A strict-correlation bound on the ground state of three electrons hopping on 8 sites of a square lattice

A finite lattice model has three spin-polarized electrons, at most one per site. The sites are A (0,0), B (1,0), C (0,1), D (1,1), E (2,1), F (1,2), G (2,2), H (2,3):

  A B
  C D E
    F G
      H

The Coulomb pair energy 60/r is rounded to w = 60, 42, 30, 27, 21, 19, 17 at squared distances r² = 1, 2, 4, 5, 8, 10, 13. With n_i counting the particles on site i, the Hamiltonian is Ĥ = T + W, where W is the total repulsion and T hops with amplitude −t = −15 along the bonds AB, AC, BD, CD, DE, DF, EG, FG, GH. E₀ is its lowest eigenvalue.

Bounds are rounded outwards (lower ones down, upper ones up). Gaps come from the printed numbers.

The pair energies are
   B  C  D  E  F  G  H
A 60 60 42 27 27 21 17
B    42 60 42 30 27 19
C       60 30 42 27 21
D          60 60 42 27
E             42 60 30
F                60 42
G                   60

Upper bounds. Without hopping, the best configuration (list of occupied sites) is AEH, with repulsion 27 + 17 + 30 = 74, so E₀ ≤ 74. A trial vector from diagonalizing 56 states gives E₀ ≤ 29.90, with ⟨n⟩ = A 0.64, B 0.18, C 0.20, D 0.33, E 0.41, F 0.17, G 0.24, H 0.85 (rounding makes them total 3.02). Gaps are relative to the 44.10 that hopping gains.

Lower bounds. For any potential u, Ĥ = (T + Σ u_i n_i) + (W − Σ u_i n_i). The first part describes free fermions, and is at least the sum of its lowest filled levels, which are rounded down here. The second is classical, and is at least its minimum over the 56 configurations.
1. Take u = 0. The filled levels sum to −37.36 − 23.94 − 7.56 = −68.86. The classical minimum is 74, at AEH. So E₀ ≥ 5.14 (gap 56%).
2. Take the mean field of the trial occupations, Σ_{j≠i} w_ij ⟨n_j⟩, rounded and shifted: u = (11, 51, 49, 57, 37, 57, 62, 0). The filled levels sum to −4.13 − 0.11 + 20.24 = 16.00. The classical minimum is 96 − 162 = −66, at BCG. So E₀ ≥ −50.00 (gap 181%).
3. Maximize over u, which is Kohn–Sham theory with the strictly correlated functional, and round: u = (0, 6, 7, 22, 10, 21, 30, 11). The filled levels sum to −25.20 − 10.18 + 5.23 = −30.15. The classical minimum is 105 − 52 = 53, at ADG (tied with ADH, AEH, BCG, BFH and CEH). So E₀ ≥ 22.85 (gap 16%).

Before u is rounded, mixtures of the free ground states and of the classical minima share one density, A 0.62, B 0.24, C 0.23, D 0.38, E 0.38, F 0.16, G 0.30, H 0.70 (uncertified; rounding makes them total 3.01). The determinant of the filled levels is itself a trial state, with energy at most 33.8. The gap of 7.05 has two sources: the trial vector lies 1.90 above step 3's sum of levels and 5.15 above its classical minimum. Eight of the vector's likeliest configurations are
configuration | repulsion W | Σu | W − Σu above its minimum | probability
AEH | 27 + 17 + 30 = 74 | 21 | 0 | 0.205
ADH | 42 + 17 + 27 = 86 | 33 | 0 | 0.169
AFH | 27 + 17 + 42 = 86 | 32 | 1 | 0.084
CEH | 30 + 21 + 30 = 81 | 28 | 0 | 0.084
BEH | 42 + 19 + 30 = 91 | 27 | 11 | 0.056
AGH | 21 + 17 + 60 = 98 | 41 | 4 | 0.051
ADG | 42 + 21 + 42 = 105 | 52 | 0 | 0.049
BFH | 30 + 19 + 42 = 91 | 38 | 0 | 0.033

Changing the hopping, with u optimized anew and each gap relative to that hopping's gain:
t | E₀ ≥, with u = 0 | E₀ ≥, best u | E₀ ≤ | gap
1 | 69.4 | 73.491 | 73.649 | 45%
3 | 60.2 | 69.63 | 71.05 | 48%
10 | 28.1 | 44.14 | 49.78 | 23%
15 | 5.1 | 22.85 | 29.90 | 16%
30 | −63.7 | −44.14 | −34.99 | 8.4%
100 | −385.0 | −364.01 | −352.73 | 2.6%